A pentagon in the magnetic field B = 4

The vertices are (0, 0), (5, 0), (4, 2), (3, 2) and (0, 1). Bound the lowest eigenvalue λ₁ of the continuum (−i∇ − A)², with curl A = B and hard walls.

Bounds, including that on |A|, are rounded outwards (lower ones down, upper ones up). Percentages come from the printed bounds.

The flux is 4×7.5/2π = 4.77 quanta. Take A = B(−0.8y + 0.7, 0.2x − 0.6).

corner | A/B | squared
(0, 0) | (0.7, −0.6) | 0.85
(5, 0) | (0.7, 0.4) | 0.65
(4, 2) | (−0.9, 0.2) | 0.85
(3, 2) | (−0.9, 0) | 0.81
(0, 1) | (−0.1, −0.6) | 0.37

So |A| ≤ 0.922B, and by the triangle inequality no √λₙ moves faster than 0.922 per unit of B. If the bound so carried for level n exceeds Ritz value n − 1, Lehmann–Goerisch restores tight lower bounds below n. Each step thus spends at least one level. At B = 0, where Lehmann–Goerisch starts the chain from Liu's bound on a higher level, 3.6764 ≤ λ₁ ≤ 3.6765. Each row carries one bound to the next field, checks it against the Ritz value below it, and encloses λ₁ there.

at the old B | new B | carried bound | Ritz | λ₁
λ₃₄ ≥ 68.59 | 0.02 | (√68.59 − 0.01844)² ≥ 68.28 | λ₃₃ ≤ 66.86 | 3.676 to 3.677
λ₃₀ ≥ 62.08 | 0.04 | (√62.08 − 0.01844)² ≥ 61.78 | λ₂₉ ≤ 60.44 | 3.676 to 3.677
λ₂₈ ≥ 58.18 | 0.06 | (√58.18 − 0.01844)² ≥ 57.89 | λ₂₇ ≤ 56.27 | 3.676 to 3.677
λ₂₇ ≥ 55.29 | 0.08 | (√55.29 − 0.01844)² ≥ 55.01 | λ₂₆ ≤ 54.33 | 3.677 to 3.678
λ₂₄ ≥ 51.34 | 0.24 | (√51.34 − 0.14752)² ≥ 49.24 | λ₂₃ ≤ 47.92 | 3.681 to 3.682
λ₂₃ ≥ 47.50 | 0.26 | (√47.50 − 0.01844)² ≥ 47.24 | λ₂₂ ≤ 46.52 | 3.682 to 3.683
λ₂₂ ≥ 45.67 | 0.28 | (√45.67 − 0.01844)² ≥ 45.42 | λ₂₁ ≤ 44.76 | 3.683 to 3.684
λ₂₁ ≥ 44.19 | 0.3 | (√44.19 − 0.01844)² ≥ 43.94 | λ₂₀ ≤ 43.37 | 3.684 to 3.685
λ₂₀ ≥ 42.93 | 0.36 | (√42.93 − 0.05532)² ≥ 42.20 | λ₁₉ ≤ 41.51 | 3.687 to 3.688
λ₁₉ ≥ 41.14 | 0.48 | (√41.14 − 0.11064)² ≥ 39.73 | λ₁₈ ≤ 39.31 | 3.696 to 3.697
λ₁₈ ≥ 38.97 | 0.5 | (√38.97 − 0.01844)² ≥ 38.74 | λ₁₇ ≤ 37.81 | 3.697 to 3.698
λ₁₇ ≥ 37.46 | 0.66 | (√37.46 − 0.14752)² ≥ 35.67 | λ₁₆ ≤ 35.34 | 3.713 to 3.714
λ₁₆ ≥ 35.09 | 0.82 | (√35.09 − 0.14752)² ≥ 33.36 | λ₁₅ ≤ 33.00 | 3.734 to 3.735
λ₁₅ ≥ 32.84 | 0.88 | (√32.84 − 0.05532)² ≥ 32.20 | λ₁₄ ≤ 31.76 | 3.742 to 3.743
λ₁₄ ≥ 31.56 | 1.14 | (√31.56 − 0.23972)² ≥ 28.92 | λ₁₃ ≤ 28.77 | 3.787 to 3.788
λ₁₃ ≥ 28.51 | 1.22 | (√28.51 − 0.07376)² ≥ 27.72 | λ₁₂ ≤ 27.53 | 3.803 to 3.804
λ₁₂ ≥ 27.39 | 1.38 | (√27.39 − 0.14752)² ≥ 25.86 | λ₁₁ ≤ 25.70 | 3.838 to 3.839
λ₁₁ ≥ 25.56 | 1.56 | (√25.56 − 0.16596)² ≥ 23.90 | λ₁₀ ≤ 23.77 | 3.883 to 3.884
λ₁₀ ≥ 23.65 | 1.74 | (√23.65 − 0.16596)² ≥ 22.06 | λ₉ ≤ 21.92 | 3.933 to 3.934
λ₉ ≥ 21.82 | 2.04 | (√21.82 − 0.2766)² ≥ 19.31 | λ₈ ≤ 19.17 | 4.028 to 4.029
λ₈ ≥ 19.11 | 2.24 | (√19.11 − 0.1844)² ≥ 17.53 | λ₇ ≤ 17.43 | 4.099 to 4.100
λ₇ ≥ 17.37 | 2.58 | (√17.37 − 0.31348)² ≥ 14.85 | λ₆ ≤ 14.71 | 4.234 to 4.235
λ₆ ≥ 14.68 | 2.72 | (√14.68 − 0.12908)² ≥ 13.70 | λ₅ ≤ 13.64 | 4.295 to 4.296
λ₅ ≥ 13.58 | 3.14 | (√13.58 − 0.38724)² ≥ 10.87 | λ₄ ≤ 10.76 | 4.494 to 4.495
λ₄ ≥ 10.73 | 3.58 | (√10.73 − 0.40568)² ≥ 8.236 | λ₃ ≤ 8.204 | 4.728 to 4.730
λ₃ ≥ 8.186 | 3.92 | (√8.186 − 0.31348)² ≥ 6.490 | λ₂ ≤ 6.364 | 4.927 to 4.928
λ₂ ≥ 6.361 | 4 | (√6.361 − 0.07376)² ≥ 5.994 | λ₁ ≤ 4.977 | 4.97603 to 4.97620

After 27 steps with 651 quintic functions (11 s), 4.97603 ≤ λ₁ ≤ 4.97620, a width of 0.013% of the magnetic shift, which is about 4.97620 − 3.6764 = 1.2998. The Landau bound λ₁ ≥ B reaches 80% of λ₁, and the diamagnetic bound, which is the field-free 3.6764, reaches 74%. Uncertified, the field-free state has the position covariance C ≈ [0.407, 0.027; 0.027, 0.118], so its shift B² det C/tr C ≈ 1.44 in the best linear gauge is 1.11 times the true one.